Spin conditions in density-matrix bounds: GaSe at 3.2 Å, (7e, 7o)

The bond is stretched from 2.19 to 3.2 Å. H is the Coulomb Hamiltonian of 7 electrons in the 7 natural orbitals of a ²B₁ CASSCF/def2-SVP solution, with 29 inner orbitals (15 a₁, 2 a₂, 6 b₁, 6 b₂) kept full. This finite model is defined by its integrals in double precision, and its lower bounds say nothing about the continuum.

Orbitals (C2v labels; main atomic weights):
1 (b₂): Se 4pπ
2 (a₁): σ; Se 4p 48%, Ga 4s 43%
3 (a₁): σ*; Ga 4s 53%, Se 4p 27%
4 (b₁): Se 4pπ
5 (a₁): σ*; Ga 4p 69%, Se 4p 23%
6 (b₂), 7 (b₁): Ga 4pπ

The determinant Φ with occupations |2221000⟩ and unpaired spins up lies at −4322.5325 hartree. E is H's lowest doublet eigenvalue, in millihartree (mEh) from there, and −E will be called the correlation energy. How much does each way of imposing the spin tighten the lower bound, and can the bounds order the doublet and the quartet of this H?

Energy bounds are rounded outwards (lower ones down, upper ones up). The gaps and percentages that follow come from the printed numbers.

⟨H⟩ is linear in the one- and two-electron density matrices (the moments), so its minimum under conditions that every state obeys is a lower bound, here certified in interval arithmetic. The minimizing moments are called the optimum. With annihilators a, occupations n = a†a and their total N, ⟨B†B⟩ ≥ 0 for any linear combination B of monomials aa (D), a†a† (Q) or a†a (G). For aaa (T1) or a†aa (T2), the three-electron terms cancel in ⟨B†B + BB†⟩ ≥ 0. T2′ is ⟨B†B + CC†⟩ ≥ 0, where C is of type a†aa and B adds single annihilators to it.

Full CI (196 ²B₁ functions) gives a state Ψ with the leading weights |2221000⟩ 0.912, |2201002⟩ 0.011, |2201200⟩ 0.010, |2021200⟩ 0.0092, |2201020⟩ 0.0081, |2111002⟩ 0.0076 and occupations 1.982, 1.943, 1.904, 0.999, 0.077, 0.050, 0.044. Another doublet lies only about 4.1 mEh higher, so an optimum may resemble a mixture of states more than Ψ. Ψ proves E ≤ −46.607 and is numerically exact, so a lower bound's gap to that is its own slack. The lowest quartet (⁴A₁, led by |1212010⟩ 0.706, |1122010⟩ 0.172) is at most 57.093 and the lowest sextet (⁶A₁, led by |1211011⟩ 0.627, |1121011⟩ 0.190) is at most 212.3.

With only ⟨X(N − 7)⟩ = 0, for X = 1 or a†a, every spin is admitted. ⟨X(S_z − 1/2)⟩ = 0 admits every S ≥ 1/2. ⟨S²⟩ = 3/4 can also be put on spin-averaged moments. One can also fix ⟨S²⟩ together with any S_z of the doublet. In the top component, S_z = 1/2, which is Ψ's and has 4 ↑ and 3 ↓ electrons, ⟨S₋S₊⟩ = 3/4 − 1/2×3/2 = 0, so ⟨XS₊⟩ = 0 as well.

Lower bounds on E, with gaps over the correlation energy (– was not run):
imposed | moments | DQG | DQG+T1 | DQG+T1+T2′ | seconds | ⟨S²⟩ at DQG
no spin | 209 | −61.48 (32%) | −56.67 (22%) | −47.585 (2.1%) | 0.05/0.09/0.5 | 0.50
S², averaged | 209 | −60.48 (30%) | −56.04 (20%) | −47.583 (2.1%) | 0.05/0.09/0.5 | 0.75
S_z = 1/2 alone | 503 | −57.02 (22%) | −52.23 (12%) | – | 0.2/0.3 | 0.77
S², S_z = 1/2, S₊ | 503 | −56.92 (22%) | −52.09 (12%) | −46.813 (0.44%) | 0.2/0.3/2.7 | 0.75

The top component closes 26% of the averaged DQG gap.

With S_z = 1/2 alone, the DQG optimum breaks ⟨XS₊⟩ = 0 for X = a†₄↓a₄↑.
term of XS₊ | Ψ | that optimum
a†₁↑a†₄↓a₄↑a₁↓ | 0.001 | 0.001
a†₂↑a†₄↓a₄↑a₂↓ | −0.001 | −0.002
a†₃↑a†₄↓a₄↑a₃↓ | −0.001 | −0.005
n₄↓ − n₄↑n₄↓ | 0.007 | 0.017
a†₄↓a†₅↑a₅↓a₄↑ | −0.004 | 0.000
a†₄↓a†₆↑a₆↓a₄↑ | −0.002 | −0.003
a†₄↓a†₇↑a₇↓a₄↑ | 0.000 | −0.002
sum | 0.000 | 0.006

Even in the top component, the DQG optimum violates T1, for example on orbitals 2 [σ], 3 [σ*] and 6, 7 [Ga 4pπ]. Take B₁ = a₇↑a₆↑a₂↓ and B₂ = a₇↑a₆↑a₃↓ (braces are anticommutators).
rounded mean of | Ψ | DQG
{B₁†, B₁} = n₂↓n₆↑n₇↑ + (1−n₂↓)(1−n₆↑)(1−n₇↑) = 1 − n₂↓ − n₆↑ − n₇↑ + n₂↓n₆↑ + n₂↓n₇↑ + n₆↑n₇↑ | 0.017 | 0.011
{B₂†, B₂} = n₃↓n₆↑n₇↑ + (1−n₃↓)(1−n₆↑)(1−n₇↑) | 0.019 | 0.007
{B₁†, B₂} = [n₆↑n₇↑ − (1−n₆↑)(1−n₇↑)]a†₂↓a₃↓ = −(1 − n₆↑ − n₇↑)a†₂↓a₃↓ | −0.016 | −0.014
In the last column the cross term's size exceeds the Cauchy–Schwarz limit √(0.011×0.007) = 0.009. For B = B₁ + B₂, ⟨B†B + BB†⟩ = 0.011 + 0.007 − 2×0.014 = −0.010, against 0.004 in Ψ. Alone, this 2×2 block gives E ≥ −56.84, closing 0.8% of the gap.

There too, the DQG optimum violates T2, for example on orbitals 1 [Se 4pπ] and 6, 7 [Ga 4pπ]. Take B₁ = a†₆↑a₇↓a₁↓ and B₂ = a†₇↑a₆↓a₁↓.
rounded mean of | Ψ | DQG
{B₁†, B₁} = n₁↓(1−n₆↑)n₇↓ + (1−n₁↓)n₆↑(1−n₇↓) = n₆↑ − n₁↓n₆↑ + n₁↓n₇↓ − n₆↑n₇↓ | 0.024 | 0.057
{B₂†, B₂} = n₁↓n₆↓(1−n₇↑) + (1−n₁↓)(1−n₆↓)n₇↑ | 0.017 | 0.000
{B₁†, B₂} = −[n₁↓ + (1−n₁↓)]a†₇↑a†₇↓a₆↓a₆↑ = −a†₇↑a†₇↓a₆↓a₆↑ | −0.018 | −0.024
In the last column B₂ has a mean square of about zero, which by Cauchy–Schwarz leaves no room for such a cross term. For B = B₁ + 2B₂, ⟨B†B + BB†⟩ = 0.057 + 4×0.000 − 4×0.024 = −0.039, against 0.020 in Ψ. Alone, this 2×2 block gives E ≥ −56.89, closing 0.3% of the gap.

With averaged moments, the DQG optimum violates T1, for example on orbitals 1 [Se 4pπ] and 6 [Ga 4pπ]. For B = a₆↑a₁↓a₁↑, {B†, B} = n₁↑n₁↓n₆↑ + (1−n₁↑)(1−n₁↓)(1−n₆↑) = 1 − n₁↑ − n₁↓ − n₆↑ + n₁↑n₁↓ + n₁↑n₆↑ + n₁↓n₆↑ has the mean 0.017 in the averaged Ψ, but −0.007 in that optimum.

The quartet is bounded with averaged moments and ⟨S²⟩ = 15/4. With the top component's bounds and the two trial energies, that encloses its height above the doublet.
conditions | quartet ≥ | at least | at most
DQG | 9.5 | 9.5 − (−46.607) = 56.107 | 57.093 − (−56.92) = 114.013
DQG+T1 | 24.1 | 24.1 − (−46.607) = 70.707 | 57.093 − (−52.09) = 109.183
DQG+T1+T2′ | 31.2 | 31.2 − (−46.607) = 77.807 | 57.093 − (−46.813) = 103.906
DQG proves that the doublet is the lower of the two in these orbitals, and the last rung pins the splitting to a width of 26.099, or 25% of the trial energies' difference.